Is there a complete gap above band 3 of a hexagonal lattice with plane group p6mm?

An atom in the infinite continuum has H = −∇² + V with

V = 1.5 [cos(2x − y) + cos(x − 2y) + cos(x + y)] − 1.5 [cos 2x + cos 2y + cos(2x − 2y)] + [cos(3x − 2y) + cos(3x − y) + cos(2x − 3y) + cos(2x + y) + cos(x − 3y) + cos(x + 2y)].

The coordinates are the phases bᵢ·r of the cell's reciprocal basis, so ∇² = ∂x² + ∂x∂y + ∂y², with energies in units of ħ²b₁²/2m. Reciprocal vectors G = (h, j) have integer entries, and |G|² = h² + hj + j². Bound Δ = min E₄(k) − max E₃(k), over the whole Brillouin zone of the primitive cell.

Bounds are rounded outwards (lower ones down, upper ones up), and squared distances are rounded up. Percentages and bounds on Δ come from the printed numbers, unless marked “before rounding” or “by slope”.

Term by term V ≥ −(1.5×3 + 1.5×3 + 1×6) = −15, and subdividing the cell proves V ≥ v = −8.01. Treated as separate oscillators (uncertified), the wells give Δ ≈ 3.8.

well at (in units of π) | per primitive cell | V | curvatures κ | quanta √(2κ) | lowest level
(0, 1) | 3 | −8.00 | 15.8, 20.8 | 5.62, 6.45 | −1.97
(0, 0.45) | 6 | −2.10 | 7.29, 7.75 | 3.82, 3.94 | 1.78

Symmetry and time reversal leave 1/12 of the zone, a triangle with corners Γ = (0, 0), M = (1/2, 0) and K = (1/3, 1/3), where |k|² ≤ 1/3. Plane waves up to a cutoff give upper bounds. On the rest H(k) ≥ d(G) = (|G| − |k|max)² − 8.01. If every d exceeds 0.3, subtracting Σ V|G⟩⟨G|V/(d − 0.3) over them (Schur) gives a lower matrix, whose levels below 0.3 are lower bounds at every k. Where a coarse search puts the edges, the two matrices give:

G² up to | waves | least d | E₃ at Γ | E₄ at K
3 | 13 | (√4 − 0.577)² − 8.01 ≈ −6.0 | ≤ −0.66, no lower bound | ≤ 0.54, no lower bound
4 | 19 | (√7 − 0.577)² − 8.01 ≈ −3.7 | ≤ −1.62, no lower bound | ≤ 0.44, no lower bound
13 | 55 | (√16 − 0.577)² − 8.01 ≈ 3.7 | [−2.82, −2.64] | [−0.079, 0.022]
27 | 97 | (√28 − 0.577)² − 8.01 ≈ 14.2 | [−2.6932, −2.6890] | [−0.0080, −0.0042]
49 | 187 | (√52 − 0.577)² − 8.01 ≈ 36.0 | [−2.69117, −2.69114] | [−0.00656, −0.00651]

With 187 waves, the symmetry points and corners show that Δ ≤ 2.7 = 2.7:

k | levels for V = 0 | lower bands, roughly | E₃ | E₄
Γ | 0, 1 (×6) | −2.7, −2.7 | [−2.70, −2.69] | [0.23, 0.24]
M | 1/4 (×2), 3/4 (×2) | −2.7, −2.7 | [−2.70, −2.69] | [0.01, 0.02]
K | 1/3 (×3), 4/3 (×3) | −2.7, −2.7 | [−2.70, −2.69] | [−0.01, 0.00]

In between, use that H(k) − |k|² is affine in k. Cut the domain into six cells and freeze the three lowest states of each centre. Their top Ritz value is at least E₃ and convex in k, so the corners prove E₃ ≤ −2.66:

corners | top Ritz value there
Γ, (1/4, 0), (1/12, 1/12) | −2.67, −2.67, −2.68
(1/12, 1/12), (1/4, 0), (1/6, 1/6) | −2.68, −2.68, −2.68
(1/6, 1/6), (1/3, 1/12), K | −2.67, −2.68, −2.66
(1/4, 0), (1/3, 1/12), (1/6, 1/6) | −2.68, −2.68, −2.68
(1/4, 0), M, (1/3, 1/12) | −2.67, −2.67, −2.68
(1/3, 1/12), M, K | −2.68, −2.67, −2.66

For E₄, cut the domain afresh, and in each cell add to the lower matrix a large multiple of the projector on the centre's three lowest states. That has rank three, so the least eigenvalue μ is still at most E₄. For any point c, μ − |k − c|² is concave in k, so its least value at the corners bounds the whole cell. With rounded entries this gives E₄ ≥ −0.03:

corners | μ there | c | squared distance to c | least difference
Γ, M, (1/6, 1/6) | 0.20, −0.02, 0.05 | (0.47, 0) | 0.23, 0.01, 0.07 | −0.03
(1/6, 1/6), (1/3, 1/12), (1/4, 1/4) | 0.05, 0.02, 0.00 | (1/4, 1/4) | 0.03, 0.03, 0 | −0.01
(1/4, 1/4), (1/3, 1/12), K | 0.00, 0.02, −0.02 | (0.33, 0.29) | 0.02, 0.05, 0.01 | −0.03
(1/3, 1/12), (5/12, 1/6), (1/3, 5/24) | 0.02, 0.00, 0.00 | (0.38, 0.19) | 0.02, 0.01, 0.01 | −0.01
(1/3, 1/12), M, (5/12, 1/6) | 0.02, 0.01, 0.00 | (0.44, 0.12) | 0.02, 0.02, 0.01 | −0.01
(1/3, 5/24), (5/12, 1/6), K | 0.00, 0.00, −0.01 | (0.36, 0.29) | 0.01, 0.02, 0.01 | −0.02

Conversely, E₃ ≥ −2.69117 at Γ and E₄ ≤ −0.00651 at K, so Δ ≤ 2.68466. The slack is the distance to that, as a share of its size. Now bisect the worst cell repeatedly, each half keeping its parent's bound if that is better. Here the corner values and distances aren't rounded. For comparison, the last column uses only that √(E + 8.01) has slope at most 1 in k, with at least as many cells.

cells | max E₃ ≤ | min E₄ ≥ | Δ ≥ | slack | time | Δ ≥, by slope
1 + 1 | −2.56 | −0.05 | 2.51 | 6.5% | 27 ms | −0.84
6 + 6 | −2.661 | −0.015 | 2.646 | 1.4% | 0.2 s | 0.98
24 + 24 | −2.6841 | −0.0066 | 2.6775 | 0.27% | 0.8 s | 1.89
100 + 24 | −2.6898 | −0.0066 | 2.6832 | 0.054% | 1.5 s | 2.30
400 + 24 | −2.69108 | −0.00657 | 2.68451 | 0.0056% | 4.0 s | 2.51

So 2.68451 ≤ Δ ≤ 2.68466, and the gap is complete. Before rounding, the cutoff's uncertainty in the two levels behind the upper bound makes up 37% of this interval. Discarding the cells whose bounds rule them out puts the minimum within 0.0091 of K, up to symmetry. The oscillator estimate is about 1.4 times the gap.

The same proof at other depths gives:

V scaled by | max E₃ | min E₄ | Δ
0.25 | [0.43, 0.44] | [0.70, 0.71] | [0.26, 0.28]
0.5 | [−0.44, −0.43] | [0.46, 0.47] | [0.89, 0.91]
0.75 | [−1.50, −1.49] | [0.24, 0.25] | [1.73, 1.75]
1 | [−2.69117, −2.69108] | [−0.00657, −0.00651] | [2.68451, 2.68466]